Lehmann's bounds on two ¹Σ⁺ levels of two electrons on charges 3/2, 3/2 and 1/2 (line, R = 1.25 bohr)

Two electrons move in the continuum around fixed point charges: X(1), X(2) and X(3) lie on a line in that order, with spacing R, where R = 1.25. In atomic units Ĥ = h₁ + h₂ + 1/r₁₂, with h = −∇²/2 − (3/2)/r_X(1) − (3/2)/r_X(2) − (1/2)/r_X(3). Energies omit the Coulomb energy among the centres, (3/4)/1.25 + (9/4)/1.25 + (3/4)/2.5 = 2.7. The point group is C∞v, of whose rotations about the z axis only multiples of 45° are used to sort the states. In the sector ¹Σ⁺ (totally symmetric), the levels are E₀ ≤ E₁ ≤ …, with each multiplet counted once. Enclose the lowest few together.

Energy bounds are rounded outwards (lower ones and ρ down, upper ones up), and certified gaps are rounded up. The height above E₀ and its percentage come from the printed bounds.

The states of h below −0.297 are counted by the eigenvalues above 1 of its Birman–Schwinger kernel. Expanding that in 1518 Sturmians, with a bound on the rest, shows that eigenvalue number 31 is at most 0.952, so there are only 30: 10×σ + 6×π + 3×δ + φ. Gaussian orbitals |i⟩ approximate those, and 3×σ + 2×π more allow for correlation. Bounds on their residuals prove h ≥ Σ eᵢ|i⟩⟨i| − 0.297(1 − P), where P projects on all 37. These are the main ones used below, with their radius about the centre of charge, their mean inverse distance from each kind of centre (which shows where they sit) and their e:

orbital | √⟨r²⟩ | ⟨1/r_X(1)⟩ | ⟨1/r_X(2)⟩ | ⟨1/r_X(3)⟩ | e
1σ | 1.01 | 1.22 | 1.42 | 0.61 | −2.8459
2σ | 1.47 | 1.16 | 1.01 | 0.71 | −1.8174
3σ | 2.64 | 0.46 | 0.63 | 0.56 | −1.0563
4σ | 3.0 | 0.52 | 0.45 | 0.53 | −0.8008
5σ | 3.6 | 0.41 | 0.39 | 0.33 | −0.7079
6σ | 5.3 | 0.25 | 0.30 | 0.27 | −0.5256

Without repulsion a configuration has its bare energy, the sum of its e. A state with an electron outside P is only known to lie above −2.8459 − 0.297 = −3.1429, a ceiling on every bound from these orbitals. Bazley's projection restores part of the repulsion: by Cauchy–Schwarz, 1/r₁₂ is at least the operator that is (Q r₁₂ Q)⁻¹ on a set Q of configurations and 0 elsewhere, so that replacement lowers every level.

Alone in Q, a configuration is lifted by 1/⟨r₁₂⟩, which is less than its true ⟨1/r₁₂⟩, while the others stay at their bare energies. The lowest few are:

sector | configuration | bare | ⟨r₁₂⟩ | bare + 1/⟨r₁₂⟩ | ⟨1/r₁₂⟩
¹Σ⁺ | (1σ)² | −2.8459 − 2.8459 = −5.6918 | 1.286 | −4.91 | 1.02
¹Σ⁺ | 1σ 2σ | −2.8459 − 1.8174 = −4.6633 | 1.326 | −3.91 | 1.03
¹Σ⁺ | 1σ 3σ | −2.8459 − 1.0563 = −3.9022 | 2.598 | −3.52 | 0.554
¹Σ⁺ | 1σ 4σ | −2.8459 − 0.8008 = −3.6467 | 2.909 | −3.30 | 0.458
¹Σ⁺ | (2σ)² | −1.8174 − 1.8174 = −3.6348 | 1.853 | −3.10 | 0.768
¹Σ⁺ | 1σ 5σ | −2.8459 − 0.7079 = −3.5538 | 3.399 | −3.26 | 0.389
¹Σ⁺ | 1σ 6σ | −2.8459 − 0.5256 = −3.3715 | 5.056 | −3.17 | 0.276

That projection supplies a ρ ≤ Eₙ. Take the lowest n Ritz functions ψ of K correlated Gaussians, with upper bounds λ and residuals r = (Ĥ − λ)ψ. If their matrix of (Ĥ − x)(Ĥ − ρ) has k negative eigenvalues, then at least k levels lie between x and ρ, so Eₙ₋ₖ > x. That is Lehmann's bound. Even with half its kinetic energy, h is certified to stay above −4.1. So with T the electrons' kinetic energy and any s > 0, Ĥ + c ≥ (T + s)/2 for c = 8.2 + s/2. Dividing the product by Ĥ + c gives a weighted bound, in which (ρ + c)μ takes the place of ‖r‖² when x is near λ, for a certified μ ≥ 2⟨r|(T + s)⁻¹|r⟩. For comparison, "one by one" estimates the gap from applying that to single functions from the top down, each taking as its ρ the better of the result for the level above and Bazley's bound on it.

¹Σ⁺ has 13·14/2 (σ⊗σ) + 8·9/2 (π⊗π) + 3·4/2 (δ⊗δ) + 1·2/2 (φ⊗φ) = 134 configurations. With Q made from the lowest orbitals:

orbitals | size of Q | E₀ ≥ | E₁ ≥ | E₂ ≥
1 | 1 | −4.9142 | −4.6633 | −3.9022
2 | 3 | −4.8949 | −3.9091 | −3.9022
4 | 4 | −4.8889 | −3.9091 | −3.9022
5 | 7 | −4.8696 | −3.9090 | −3.6467
7 | 16 | −4.8661 | −3.8882 | −3.4807
13 | 22 | −4.8636 | −3.8852 | −3.4802
18 | 47 | −4.8587 | −3.8818 | −3.4724
30 | 83 | −4.8554 | −3.8782 | −3.4692
33 | 101 | −4.8514 | −3.8580 | −3.4682
37 | 134 | −4.8090 | −3.8295 | −3.4441

Take n = 2, ρ = −3.445, s = 2 and c = 9.2. In brackets is each Ritz value's gap to its weighted lower bound, with both rounded outwards:

K | λ₀ | λ₁ | seconds
8 | −4.722 (0.765) | −3.709 (1.400) | 0.5
16 | −4.754 (0.131) | −3.760 (0.773) | 1
32 | −4.763 (0.032) | −3.780 (0.192) | 2.0
64 | −4.7664 (0.0049) | −3.785 (0.034) | 4.9
128 | −4.76683 (0.00055) | −3.7859 (0.0032) | 15
256 | −4.766882 (0.000050) | −3.78601 (0.00034) | 53

At K = 256, the certified gaps compare with the estimates from the matrix's diagonal alone:

level | ‖r‖²/(ρ − λ) | unweighted gap | μ(ρ + c)/(ρ − λ) | weighted gap | one by one
E₀ | 0.0957/1.321882 ≈ 0.072 | 0.073 | 1.13×10⁻⁵·5.755/1.321882 ≈ 4.9×10⁻⁵ | 0.000050 | 6.2×10⁻⁵
E₁ | 0.0810/0.34101 ≈ 0.24 | 0.24 | 1.92×10⁻⁵·5.755/0.34101 ≈ 0.00032 | 0.00034 | 0.00032

level | leading configurations (uncertified) | best enclosure | height above E₀
E₀ | (1σ)² 96% | [−4.766932, −4.766882] | —
E₁ | 1σ 2σ 87% | [−3.78635, −3.78601] | [0.980532, 0.980922] (±0.020%)